Delsarte–Yudin bounds for 23 particles on the sphere S¹⁰ with the softened repulsion 1/(r² + 2)

N = 23 classical particles lie on the unit sphere in ℝ¹¹, and r is the chord between two. The energy E sums 1/(r² + 2) over all 253 pairs, and E₀ is its minimum.

Bounds are rounded outwards (lower ones down, upper ones up). Gaps come from the printed bounds, and shares of the gap are rounded so that they add up.

With t = x·y = 1 − r²/2, a pair has f(t) = 1/(4 − 2t). The zonal polynomials of S¹⁰ are P₁ = t, P₂ = (11t² − 1)/10, P₃ = (13t³ − 3t)/10, P₄ = (65t⁴ − 26t² + 1)/40, … By the addition theorem, each structure factor S_k = 1 + (2/23) Σ_pairs P_k(t) is a sum of squares. For h = Σ c_k P_k,
E = 264.5 c₀ − 11.5 h(1) + Σ_pairs (f − h) + 11.5 Σ_(k≥1) c_k S_k,
so E₀ ≥ 264.5 c₀ − 11.5 h(1) if h ≤ f and c₁, c₂, … ≥ 0.

Where should h touch f? The uniform moments are ⟨t^j⟩ = 0, 1/11, 0, 3/143, … If S₁ to S_m vanished, a particle's 22 partners would have Σ t^j = 23⟨t^j⟩ − 1 = −1, 12/11, −1, −74/143, … up to j = m. Rule m, the Gauss or Radau quadrature for these sums, puts w partners at each root t of a polynomial. As f's derivatives are nonnegative, its Hermite interpolant there is an h ≤ f. Each has c_k ≥ 0, and proves E₀ ≥ 11.5 Σ w f. The last column is the rule's own 1 + Σ w P_(m+1)(t), which no real configuration can make negative. All entries are calculated from the unrounded t and w.
m | polynomial | t (w) | f(t) | lower bound | S_(m+1)
1 | 22t + 1 | −1/22 (22) | 0.2444 | 61.844 | −1.2
2 | (t + 1)(231t − 1) | −1 (1.09), 0.004 (20.91) | 0.1667, 0.2505 | 62.3353 | −0.12
3 | 121t² + 110t − 1 | −0.918 (1.29), 0.009 (20.71) | 0.1713, 0.2511 | 62.3502 | 2.3
At m = 4, the rule has a root outside (−1, 1). Rule 3 has S₅ = 0.33, S₆ = 1.4, S₇ = 0.53, S₈ = 1.4, S₉ = 0.75, and nothing negative up to k = 16, so by duality those degrees add nothing.

For an explicit h of degree 3, round the nodes to −0.9, −0.9, 0, 0 (doubled where h is tangent). Calculated unrounded and shown to 6 decimals, f's divided differences are
order 0: 0.172414, 0.172414, 0.25, 0.25
order 1: 0.059453, 0.086207, 0.125
order 2: 0.029727, 0.043103
order 3: 0.014863
h = 0.172414 + 0.059453(t + 0.9) + 0.029727(t + 0.9)² + 0.014863(t + 0.9)²t
= 0.25 + 0.125t + 0.05648t² + 0.014863t³
= 0.255135 + 0.12843 P₁ + 0.051346 P₂ + 0.011433 P₃.
Here f − h = (t + 0.9)²t² f⁽⁴⁾(ξ)/24 ≥ 0, h(1) = 0.446344 and E₀ ≥ 62.350.

The best of 1000 numerical descents has, numerically, 3 kinds of site (11 + 11 + 1). Its pairs lie at t = −0.996 (×11), −0.267 (×11), −0.066 (×55), −0.021 (×55), 0.048 (×110), 0.177 (×11), where f = 0.1669, 0.2205, 0.2421, 0.2474, 0.2561, 0.2743 (at the unrounded t). Its verified energy gives 62.3502 ≤ E₀ ≤ 62.3663. Random positions average 64.778, so the correlation energy (the amount that the upper bound saves) is 2.412. Relative to the correlation energy, the gap is 22% at degree 1, 1.3% at 2 and 0.67% at 3.

Of the remaining gap of 0.0161, Σ (f − h) supplies 54.5% (all shares are uncertified, and from unrounded values). Here the trial's pairs are assigned to the relaxed optimum's nearest shell in t:
r | partners, relaxed | partners, trial | share of gap
1.408 | 20.7 | 21.04 | 52.4%
1.959 | 1.29 | 0.96 | 2.1%
The S_k supply 45.5%. Forbidding P_k at degree 3 adds the last column to the relative gap. A 0 means zero within the solvers' tolerance.
k | c_k | relaxed S_k | trial S_k | share of gap | loss
1 | 0.129 | 0 | 1.6×10⁻⁶ | under 0.1% | 523%
2 | 0.0514 | 0 | 8.4×10⁻⁵ | 0.3% | 21%
3 | 0.0114 | 0 | 0.055 | 45.2% | 0.62%

No slack term can exceed the gap, so a ground state has every r ≥ 0.73 (by interval bounds on the last f − h; the trial's least is 1.283) and S₁ ≤ 0.0161/(11.5c₁) ≤ 0.011, or |Σx| ≤ 0.51.